Certifying the spin gap of a C₁₂H₁₂ non-Kekulé diradical with one square in the Pariser–Parr–Pople model

The molecule is C₁₂H₁₂, with the SMILES [CH2]C(=C)C1=C([CH2])C(=C)C1=CC=C. Its 12 carbons, numbered in that order, have one π orbital each, and the 12 bonds are 1–2–3, 4–5–6, 7–8, 9–10–11–12, 2–4, 4–9, 5–7 and 7–9. The Hamiltonian is H = −t Σ hᵢⱼ + U Σ nᵢ↑nᵢ↓ + Σ Vᵢⱼ(nᵢ − 1)(nⱼ − 1), where hᵢⱼ = Σσ (c†ᵢσ cⱼσ + h.c.) hops along a bond. Here t = 2.4 eV and U = 8 eV. The geometry is idealized as flat, with bonds of 1.4 Å, regular rings, radial bonds from the rings and 120° angles in the chains; 1–2–4–5, 4–9–10–11 and 9–10–11–12 are trans. The last sum has each pair of atoms once. At r Å apart, Vᵢⱼ is the screened form U/(2√(1 + 0.6117r²)) rounded to 0.01 eV, which at the shortest distances gives 2.70 eV at 1.40 Å, 2.17 eV at 1.98 Å and 1.87 eV at 2.42 Å.

For 12 π electrons in this finite lattice model, E(S) is the lowest energy with total spin S. Which spin lies lowest, and by how much?

Bounds are rounded outwards (lower ones down, upper ones up). Gaps and ratios come from the rounded numbers.

The Hückel levels are ±5.951, ±3.883, ±3.545, ±1.966, ±1.483 and 0 (twice) eV, so 12 free electrons leave an open shell, with two in the two orbitals at 0 eV. That level is spanned by |1⟩ − |3⟩ and |1⟩ − |4⟩ + |6⟩ + |10⟩ − |12⟩. Atoms 1, 3, 4, 6, 7, 10 and 12 form one sublattice, against five in the other, so Ovchinnikov's rule suggests S = 1. The table has the first four of the seven possible spins.

S | multiplets | free electrons | E(S) ≤ (Lanczos vector)
0 | 226,512 | −33.66 | −21.017
1 | 382,239 | −33.66 | −21.324
2 | 196,625 | −30.69 | −19.538
3 | 44,044 | −26.76 | −17.104

The trial states suggest Δ = E(0) − E(1) ≈ 0.307 eV, but a positive lower bound on Δ needs a lower bound on E(0) above −21.324 eV. We minimize ⟨H⟩ over moments for which ⟨A†B⟩ is a positive semidefinite matrix, and verify the dual solution in interval arithmetic. The sector enters as ⟨A†Z⟩ = 0 for Z = Σnᵢ − 12 and the total Sᶻ − S and S⁺, which annihilate a multiplet's top state. Moments are averaged over particle–hole conjugation. Rung 0 draws A and B from 1, cᵢσ, nᵢ, nᵢ↑nᵢ↓, cᵢ↑cᵢ↓ and the spins Sᵢ, and each later rung adds a family, all together with adjoints, spin-rotated images and i ↔ j.

rung | added | moments | seconds | E(0) ≥ | E(1) ≥ | Δ ≥ | Δ ≤
0 | – | 311 and 552 | 0.4 | −33.656 | −33.656 | −12.332 | 12.639
1 | nᵢ↓cᵢ↑ on the 12 atoms | 408 and 750 | 0.6 | −24.158 | −23.641 | −2.834 | 2.624
2 | c†ᵢσ cⱼσ′ and cᵢσ cⱼσ′ on the 12 bonds | 867 and 1850 | 5.1 | −23.109 | −22.686 | −1.785 | 1.669
3 | Sᶻᵢcⱼ↑ + S⁻ᵢcⱼ↓ on the 12 bonds | 1205 and 2526 | 11 | −22.106 | −21.989 | −0.782 | 0.972
4 | nᵢcⱼ↑ on the 12 bonds | 1739 and 3609 | 29 | −21.968 | −21.841 | −0.644 | 0.824

No rung proves Δ > 0: the last leaves 0.951 eV between the bounds on E(0), which is 3.1 times the expected gap. The differences of each rung's two lower bounds, −0.517, −0.423, −0.117 and −0.127 eV from rung 1 on, are only estimates, and rungs 1, 2, 3 and 4 have the sign opposite to the trial states'.

Fixing Sᶻ = 0 alone could never prove this order, since the triplet has such a component too. At rung 2 the bound with no condition on the spin is −23.199 eV, against −23.109 eV for S = 0.

Some uncertified moments at rung 4, beside the trial states', are:

moment | S = 0, optimum | S = 0, trial | S = 1, optimum | S = 1, trial
⟨Sᶻ₁⟩ | 0.000 | 0.000 | 0.317 | 0.333
⟨Sᶻ₂⟩ | 0.000 | 0.000 | −0.079 | −0.099
⟨Sᶻ₃⟩ | 0.000 | 0.000 | 0.317 | 0.333
⟨Sᶻ₄⟩ | 0.000 | 0.000 | 0.142 | 0.188
⟨Sᶻ₅⟩ | 0.000 | 0.000 | −0.035 | −0.063
⟨Sᶻ₆⟩ | 0.000 | 0.000 | 0.132 | 0.160
⟨Sᶻ₇⟩ | 0.000 | 0.000 | 0.022 | 0.038
⟨Sᶻ₈⟩ | 0.000 | 0.000 | −0.010 | −0.063
⟨h₁₂⟩ | 1.125 | 1.213 | 1.121 | 1.140
⟨h₂₃⟩ | 1.125 | 1.212 | 1.121 | 1.139
⟨h₂₄⟩ | 0.868 | 0.573 | 0.868 | 0.817
⟨h₄₅⟩ | 0.841 | 0.848 | 0.823 | 0.792
⟨h₄₉⟩ | 0.970 | 1.109 | 0.928 | 0.940
⟨h₅₆⟩ | 1.391 | 1.405 | 1.411 | 1.459
⟨h₅₇⟩ | 0.674 | 0.607 | 0.667 | 0.607
⟨h₇₈⟩ | 1.510 | 1.548 | 1.492 | 1.556
electrons per orbital at −1.966 | 1.846 | 1.828 | 1.840 | 1.843
electrons per orbital at −1.483 | 1.807 | 1.796 | 1.771 | 1.799
electrons per orbital at 0.000 | 1.000 | 1.000 | 1.000 | 1.000
electrons per orbital at 1.483 | 0.193 | 0.204 | 0.229 | 0.201

For the plain Hubbard model on the same graph, in units of t, the first rungs give these lower bounds on Δ.

model | E(1) ≤ | E(0) ≤ | difference | rung 1 | rung 2 | rung 3
Hubbard, U = 1t | −11.467 | −11.388 | 0.079 | −0.334 | −0.308 | −0.115
Hubbard, U = 2t | −9.389 | −9.273 | 0.116 | −0.685 | −0.608 | −0.229
Hubbard, U = 4t | −6.499 | −6.375 | 0.124 | −1.157 | −1.003 | −0.362